An expectation value from energy bounds for a quartic potential on the line

(a) A particle on the line has H = −d²/dx² + V with V = 2x⁴ + |x|³/2 + |x|/4 (ħ²/2m = 1). E₀ is its lowest energy among odd states. Enclose ⟨|x|⟩₀, the average in the eigenstate of energy E₀.
(b) As in (a), with V = 2x⁴ + 4|x|³ + |x|/4.
(c) As in (a), with V = 2x⁴ + 9|x|³ + |x|/4.

Bounds are rounded outwards (lower ones down, upper ones up). Gaps and percentages come from the rounded numbers as printed.

(a) Writing ψ = xf(|x|) makes f a radial function in 3 dimensions, with ∇²f = f″ + 2f′/x and weight x². Below, x stands for |x|.

If H + λO ≥ e, then E₀ + λ⟨O⟩₀ ≥ e. With an upper bound on E₀, each sign of λ bounds ⟨O⟩₀ from one side. Here O = x. The state f = e^(−a²x²/2) has ⟨xⁿ⁺²⟩/⟨xⁿ⟩ = (n + 3)/(2a²) and ⟨x⟩ = 2/(√π·a), and kinetic energy 3a²/2. So ⟨H⟩ = 3a²/2 + 15/(2a⁴) + 2/(√π·a³) + 1/(2√π·a), which has a minimum near a = 1.51, and a = 3/2 gives E₀ ≤ 27/8 + 40/27 + 16/(27√π) + 1/(3√π) < 5.379. That decimal is used below.

For real W(x), integrating ‖f′ + Wf‖² by parts gives H = A†A + U, with A = d/dx + W and U = V + div W − W², where div W = W′ + 2W/x (it is enough to treat f that vanish near x = 0). As A†A ≥ 0, H ≥ inf U, and a number lies under U if the difference can be written with no negative term.

With λ = 3, V becomes 2x⁴ + x³/2 + 13x/4. For W = 7x²/10 + 8x/5 + 13/60,
  div W = 14x/5 + 24/5 + 13/(30x) and W² = 49x⁴/100 + 56x³/25 + 859x²/300 + 52x/75 + 169/3600
  U = 151x⁴/100 − 87x³/50 − 859x²/300 + 1607x/300 + 17111/3600 + 13/(30x)
  x(U − 119/16) = 151x⁵/100 − 87x⁴/50 − 859x³/300 + 1607x²/300 − 604x/225 + 13/30 = (x − 1)²[(x − 1/3)²(151x/100 + 17111/82800) + (6889/3312)(x − 553/1245)²] + x³/225 + 7x²/900 ≥ 0
so H + 3O ≥ 119/16 > 7.437. Hence ⟨O⟩₀ ≥ (119/16 − 5.379)/3 = 4117/6000 > 0.686.

With λ = −3, V becomes 2x⁴ + x³/2 − 11x/4. For W = 19x²/20 + 19x/20,
  div W = 19x/5 + 57/20 and W² = 361x⁴/400 + 361x³/200 + 361x²/400
  U = 439x⁴/400 − 261x³/200 − 361x²/400 + 21x/20 + 57/20
  U − 69/25 = x(x − 13/12)²(439x/400 + 103/96) + (103/768)(x − 4/5)² + 373x/69120 + 1/240 ≥ 0
so H − 3O ≥ 69/25 = 2.76. Hence ⟨O⟩₀ ≤ (69/25 − 5.379)/(−3) = 873/1000 = 0.873.

So 0.686 ≤ ⟨|x|⟩₀ ≤ 0.873, a gap of 62% of the observable's standard deviation (0.303). Numerically (uncertified) ⟨|x|⟩₀ ≈ 0.7604. On the same scale the lower bound misses it by 25%, and the upper by 37%.

(b) The state f = e^(−a²x²/2) has ⟨xⁿ⁺²⟩/⟨xⁿ⟩ = (n + 3)/(2a²) and ⟨x⟩ = 2/(√π·a), and kinetic energy 3a²/2. So ⟨H⟩ = 3a²/2 + 15/(2a⁴) + 16/(√π·a³) + 1/(2√π·a), which has a minimum near a = 1.72, and a = 7/4 gives E₀ ≤ 147/32 + 1920/2401 + 1024/(343√π) + 2/(7√π) < 7.239. That decimal is used below.

With λ = 4, V becomes 2x⁴ + 4x³ + 17x/4. For W = 16x/5,
  div W = 48/5 and W² = 256x²/25
  U = 2x⁴ + 4x³ − 256x²/25 + 17x/4 + 48/5
  U − 37/4 = 2x⁴ + 4x³ − 256x²/25 + 17x/4 + 7/20 = (x − 5/6)²(2x² + 4581x/625 + 63/125) + 7x³/1875 + 187x²/2250 ≥ 0
so H + 4O ≥ 37/4 = 9.25. Hence ⟨O⟩₀ ≥ (37/4 − 7.239)/4 = 2011/4000 > 0.502.

With λ = −4, V becomes 2x⁴ + 4x³ − 15x/4. For W = 6x²/5 + 29x/20,
  div W = 24x/5 + 87/20 and W² = 36x⁴/25 + 87x³/25 + 841x²/400
  U = 14x⁴/25 + 13x³/25 − 841x²/400 + 21x/20 + 87/20
  U − 108/25 = x(x − 7/8)²(14x/25 + 3/2) + (3/32)(x − 21/40)² + 213/51200 ≥ 0
so H − 4O ≥ 108/25 = 4.32. Hence ⟨O⟩₀ ≤ (108/25 − 7.239)/(−4) = 2919/4000 < 0.730.

So 0.502 ≤ ⟨|x|⟩₀ ≤ 0.730, a gap of 85% of the observable's standard deviation (0.267). Numerically (uncertified) ⟨|x|⟩₀ ≈ 0.6648. On the same scale the lower bound misses it by 61%, and the upper by 24%.

(c) The state f = e^(−a²x²/2) has ⟨xⁿ⁺²⟩/⟨xⁿ⟩ = (n + 3)/(2a²) and ⟨x⟩ = 2/(√π·a), and kinetic energy 3a²/2. So ⟨H⟩ = 3a²/2 + 15/(2a⁴) + 36/(√π·a³) + 1/(2√π·a), which has a minimum near a = 1.92, and a = 15/8 gives E₀ ≤ 675/128 + 2048/3375 + 2048/(375√π) + 4/(15√π) < 9.112. That decimal is used below.

With λ = 6, V becomes 2x⁴ + 9x³ + 25x/4. For W = 23x²/25 + 79x/25 + 9/50,
  div W = 92x/25 + 237/25 + 9/(25x) and W² = 529x⁴/625 + 3634x³/625 + 6448x²/625 + 711x/625 + 81/2500
  U = 721x⁴/625 + 1991x³/625 − 6448x²/625 + 21981x/2500 + 23619/2500 + 9/(25x)
  x(U − 497/40) = 721x⁵/625 + 1991x⁴/625 − 6448x³/625 + 21981x²/2500 − 14887x/5000 + 9/25 = (x − 3/4)²[(x − 1/3)²(721x/625 + 21319/3750) + 421x/6000 + 107/13500] + 373x/160000 + 9/40000 ≥ 0
so H + 6O ≥ 497/40 = 12.425. Hence ⟨O⟩₀ ≥ (497/40 − 9.112)/6 = 3313/6000 > 0.552.

With λ = −6, V becomes 2x⁴ + 9x³ − 23x/4. For W = 11x²/8 + 2x,
  div W = 11x/2 + 6 and W² = 121x⁴/64 + 11x³/2 + 4x²
  U = 7x⁴/64 + 7x³/2 − 4x² − x/4 + 6
  U − 253/50 = 7x⁴/64 + 7x³/2 − 4x² − x/4 + 47/50 = (x − 4/5)²(7x²/64 + 147x/40 + 419/800) + (1029/800)(x − 24/35)² ≥ 0
so H − 6O ≥ 253/50 = 5.06. Hence ⟨O⟩₀ ≤ (253/50 − 9.112)/(−6) = 1013/1500 < 0.676.

So 0.552 ≤ ⟨|x|⟩₀ ≤ 0.676, a gap of 51% of the observable's standard deviation (0.241). Numerically (uncertified) ⟨|x|⟩₀ ≈ 0.5957. On the same scale the lower bound misses it by 18%, and the upper by 33%.